A donor in a parabolic wire

The confinement has ω_x = 0.5 and ω_y = 1. In effective atomic units and without spin, H = ½p² + 0.125x² + ½y² − 1/r. Enclose E, the lowest level with even parity under x → −x, odd parity under y → −y and odd parity under z → −z, in the 3D continuum.

Bounds, including intermediate ones, are rounded outwards (lower ones down, upper ones up). Gaps and percentages come from the printed numbers.

Expanded, H = H₀ − 1/r with H₀ = ½p² + 0.125x² + ½y². Its normal modes have Ω = 0.5 along x; Ω = 1 along y, with one quantum of 1 for the odd parity, and motion along z is free. So its spectrum in the sector starts at E₀ = 1.75.

Dropping the harmonic terms leaves the Coulomb level n = 3, so E ≥ −1/18. Giving 0.115p² to the attraction puts its level n = 3 at −(1/18)/0.23. Then H₀ − 0.115p² starts at 1.75·√0.77 ≥ 1.5356. Together, E ≥ 1.2940. From above, the trial function r² e^(−λr) with nℓ, abs(m) = 3d, 1 has ⟨H⟩ = 0.5λ² − (1/3)λ + 3.25/λ², and λ = 1.7 gives E ≤ 2.0030.

To prove E ≥ ε, show that H − ε has no negative eigenvalue. For a share t of the kinetic energy, write H − ε = [t(p² + λ²)/2 − 1/r] + W. The bracket is diagonal in the Sturmians, which are Coulomb functions with the common exponent λ and ⟨1/r⟩ = 1. Its entries are tλn − 1, with n = radial nodes + ℓ + 1, so only the first few are negative. If W ≥ 0, then W ≥ WP(PWP)⁻¹PW for any projector P (Aronszajn), and with P on a few Sturmians that leaves a finite matrix. For one function φ, with w = ⟨s, Wφ⟩ on each Sturmian s, the determinant changes sign, so that one negative eigenvalue is lifted, if ⟨φ, Wφ⟩ + Σw²/(tλn − 1) < 0. Sturmians left out of a table have w = 0.

Take t = 0.16, λ = 1.8 and ε = 1.34. Then H₀ − 0.08p² starts at 1.75·√0.84 ≥ 1.6039. That is at least ε + tλ²/2 = 1.5992, so W ≥ 0. For the single Sturmian φ with nℓ, abs(m) = 3d, 1,
  Wφ = [4.536/r − 2.96 + 0.125x² + ½y²]φ.
The table has each operator's element between s and φ at λ = 1. By scaling, w is their sum with the weights −2.96/1.8 ≈ −1.64444, 0.125/1.8³ ≈ 0.0214335 and 0.5/1.8³ ≈ 0.0857339, plus 4.536 for s = φ.
s (nℓ, abs(m)) | overlap | x² | y² | w | tλn − 1 | w²/(tλn − 1)
3d, 1 | 3 | 6 | 18 | 1.274 | −0.136 | −11.93
4d, 1 | −√6/2 | −3√6 | −9√6 | −0.03352 | 0.152 | 0.0074
5d, 1 | 0 | 6√21/7 | 18√21/7 | 1.094 | 0.44 | 2.720
5g, 3 | 0 | 15√2/2 | −15√2/2 | −0.6820 | 0.44 | 1.057
5g, 1 | 0 | −15√14/14 | −45√14/14 | −1.117 | 0.44 | 2.836
6d, 1 | 0 | −3√14/14 | −9√14/14 | −0.2234 | 0.728 | 0.06855
6g, 3 | 0 | −3√5/2 | 3√5/2 | 0.2157 | 0.728 | 0.06391
6g, 1 | 0 | 3√35/14 | 9√35/14 | 0.3532 | 0.728 | 0.1714
The last column and ⟨φ, Wφ⟩ = 1.274 add up to −3.7 < 0. That lifts the bracket's only negative entry, so E ≥ 1.34.

Now P takes all Sturmians with n ≤ N. The upper bound is Rayleigh–Ritz's in the same shells, with its own λ, and both are checked in interval arithmetic.
N | functions | λ | t | lower | upper | gap/binding | seconds, given λ
3 | 1 | 1.9 | 0.141 | 1.35 | 2.01 | 2.8 | 0.01
4 | 2 | 1.5 | 0.18 | 1.38 | 1.91 | 2.3 | 0.01
5 | 5 | 2 | 0.113 | 1.41 | 1.67 | 1.1 | 0.01
7 | 14 | 2 | 0.104 | 1.447 | 1.578 | 0.56 | 0.02
9 | 30 | 2.5 | 0.067 | 1.476 | 1.546 | 0.30 | 0.01
12 | 70 | 2.5 | 0.063 | 1.495 | 1.529 | 0.15 | 0.02
16 | 168 | 2.5 | 0.059 | 1.5102 | 1.5191 | 0.038 | 0.07
22 | 440 | 2.5 | 0.058 | 1.5152 | 1.5167 | 0.0064 | 0.5
The binding energy obeys 0.2333 ≤ E₀ − E ≤ 0.2348, and relative gaps use its lower end. The earlier lower bounds fall short of the best upper one by 674% (free atom), 95.5% (shared kinetic energy) and 76% (one-function projection).

Keeping only the lowest angular momenta, at N = 16 and the same λ, with t searched afresh:
max ℓ | its weight in ψ at N = 22 (uncertified) | lower | upper
2 | 0.5571 | 1.37 | 1.88
4 | 0.2753 | 1.432 | 1.65
6 | 0.1070 | 1.460 | 1.570
8 | 0.0392 | 1.483 | 1.541
10 | 0.0140 | 1.497 | 1.528

The best Ritz function's moments (uncertified), with the first trial's in brackets, are ⟨1/r⟩ ≈ 0.356 (0.567), ⟨x²⟩ ≈ 0.925 (0.692), ⟨y²⟩ ≈ 1.46 (2.08) and ⟨z²⟩ ≈ 10.2 (2.08).

Other levels, bounded the same way:
sector | level | lower | upper | level − E ≥ | ≤
even in x, even in y, even in z | 1 | −0.17269 | −0.17267 | −1.68939 | −1.68787
even in x, even in y, odd in z | 1 | 0.47246 | 0.47274 | −1.04424 | −1.04246
odd in x, even in y, even in z | 1 | 0.76374 | 0.76375 | −0.75296 | −0.75145

Varying a factor on the confining frequencies:
factor | E₀ | binding at least | at most
0.3 | 0.525 | 0.17084 | 0.17087
0.7 | 1.225 | 0.21378 | 0.21454
1 | 1.75 | 0.2333 | 0.2348
1.4 | 2.45 | 0.2511 | 0.2582